A relativistic kinetic energy with a quartic potential in three dimensions

(a) A particle in three dimensions has H = √(p² + M²) + V with M = 2 and V = r⁴/2 (ħ = c = 1). Enclose its lowest energy E₀ with angular momentum ℓ = 2.
(b) As in (a), with V = r⁴.
(c) As in (a), with V = 2r⁴.

Bounds are rounded outwards (lower ones down, upper ones up), and Kato's constant is rounded down. Gaps and percentages come from the rounded numbers as printed.

(a) Writing ψ = r²Yf(r), with Y a spherical harmonic, makes f a radial function in 7 dimensions, on which |p| acts as it does there. As e^(−t|p|) preserves positivity, Barta's |p| ≥ (|p|φ)/φ holds for φ > 0. On the Poisson kernel b(b² + r²)^(−4), and on its integral over b, |p| acts as −∂/∂b. By Cauchy–Schwarz, √(p² + M²) ≥ k|p| + M√(1 − k²) for 0 ≤ k ≤ 1.

Kato's inequality has the constant 8/π > 5/2 here, so |p| ≥ (5/2)/r. With k = 4/5 and U = V + (4/5)((5/2)/r),
  r(U − 5/2) = r⁵/2 − 5r/2 + 2 = (r − 1)²(r³/2 + r² + 3r/2 + 2) ≥ 0
so E₀ ≥ 5/2 + 6/5 = 37/10 = 3.7.

φ = (1 + r²)^(−3) gives |p| ≥ 6/(1 + r²). With k = 4/5 and U = V + (4/5)(6/(1 + r²)),
  (r² + 1)(U − 23/8) = r⁶/2 + r⁴/2 − 23r²/8 + 77/40 = (1/2)r²(r² − 1)² + (3/2)(r² − 9/8)² + 17/640 ≥ 0
so E₀ ≥ 23/8 + 6/5 = 163/40 > 4.07.

φ = (16/9 + r²)^(−4) gives |p| ≥ (28/3 − 3r²/4)/(16/9 + r²). With k = 4/5 and U = V + (4/5)((28/3 − 3r²/4)/(16/9 + r²)),
  (9r² + 16)(U − 89/30) = 9r⁶/2 + 8r⁴ − 321r²/10 + 296/15 = (9/2)r²(r² − 1)² + 17(r² − 183/170)² + 173/5100 ≥ 0
so E₀ ≥ 89/30 + 6/5 = 25/6 > 4.16.

Upper bound. The state f = e^(−a²r²/2) has ⟨H⟩ ≤ √(7a²/2 + 4) + 63/(8a⁴), by concavity of the root. That is least near a = 1.81, and a = 7/4 gives E₀ ≤ √942/8 + 288/343 < 4.68.

So 4.16 ≤ E₀ ≤ 4.68, a gap of 20% of the height above M + min V (2.59). Numerically (uncertified) E₀ ≈ 4.586. On the same scale the lower bounds 3.70, 4.07 and 4.16 miss it by 34%, 20% and 16%, and the upper by 3.6%.

(b) Kato's inequality has the constant 8/π > 5/2 here, so |p| ≥ (5/2)/r. With k = 4/5 and U = V + (4/5)((5/2)/r),
  r(U − 45/16) = r⁵ − 45r/16 + 2 = r(r − 5/6)²(r² + 5r/3 + 25/12) + (125/54)(r − 23/25)² + 11/270 ≥ 0
so E₀ ≥ 45/16 + 6/5 = 321/80 > 4.01.

φ = (1 + r²)^(−3) gives |p| ≥ 6/(1 + r²). With k = 4/5 and U = V + (4/5)(6/(1 + r²)),
  (r² + 1)(U − 33/10) = r⁶ + r⁴ − 33r²/10 + 3/2 = (r² − 3/4)²(r² + 173/80) + (27/80)(r² − 11/12)² ≥ 0
so E₀ ≥ 33/10 + 6/5 = 9/2 = 4.5.

φ = (1 + r²)^(−4) gives |p| ≥ (7 − r²)/(1 + r²). With k = 4/5 and U = V + (4/5)((7 − r²)/(1 + r²)),
  (r² + 1)(U − 84/25) = r⁶ + r⁴ − 104r²/25 + 56/25 = (r² − 4/5)²(r² + 1) + (8/5)(r² − 1)² ≥ 0
so E₀ ≥ 84/25 + 6/5 = 114/25 = 4.56.

Upper bound. The state f = e^(−a²r²/2) has ⟨H⟩ ≤ √(7a²/2 + 4) + 63/(4a⁴), by concavity of the root. That is least near a = 2.07, and a = 2 gives E₀ ≤ 3√2 + 63/64 < 5.23.

So 4.56 ≤ E₀ ≤ 5.23, a gap of 21% of the height above M + min V (3.12). Numerically (uncertified) E₀ ≈ 5.116. On the same scale the lower bounds 4.01, 4.50 and 4.56 miss it by 35%, 20% and 18%, and the upper by 3.7%.

(c) Kato's inequality has the constant 8/π > 5/2 here, so |p| ≥ (5/2)/r. With k = 4/5 and U = V + (4/5)((5/2)/r),
  r(U − 49/15) = 2r⁵ − 49r/15 + 2 = (r − 3/4)²(2r³ + 3r² + 27r/8 + 13/4) + (1/8)(r − 7/6)² + r/640 + 1/576 ≥ 0
so E₀ ≥ 49/15 + 6/5 = 67/15 > 4.46.

φ = (9/16 + r²)^(−3) gives |p| ≥ (9/2)/(9/16 + r²). With k = 12/13 and U = V + (12/13)((9/2)/(9/16 + r²)),
  (16r² + 9)(U − 17/4) = 32r⁶ + 18r⁴ − 68r² + 1467/52 = (r² − 2/3)²(32r² + 176/3) + 2(r² − 1)² + 193/1404 ≥ 0
so E₀ ≥ 17/4 + 10/13 = 261/52 > 5.01.

φ = (1 + r²)^(−4) gives |p| ≥ (7 − r²)/(1 + r²). With k = 12/13 and U = V + (12/13)((7 − r²)/(1 + r²)),
  (r² + 1)(U − 35/8) = 2r⁶ + 2r⁴ − 551r²/104 + 217/104 = (r² − 2/3)²(2r² + 14/3) + 11r²/312 + 35/2808 ≥ 0
so E₀ ≥ 35/8 + 10/13 = 535/104 > 5.14.

Upper bound. The state f = e^(−a²r²/2) has ⟨H⟩ ≤ √(7a²/2 + 4) + 63/(2a⁴), by concavity of the root. That is least near a = 2.36, and a = 5/2 gives E₀ ≤ 3√46/4 + 504/625 < 5.90.

So 5.14 ≤ E₀ ≤ 5.90, a gap of 20% of the height above M + min V (3.74). Numerically (uncertified) E₀ ≈ 5.739. On the same scale the lower bounds 4.46, 5.01 and 5.14 miss it by 34%, 19% and 16%, and the upper by 4.3%.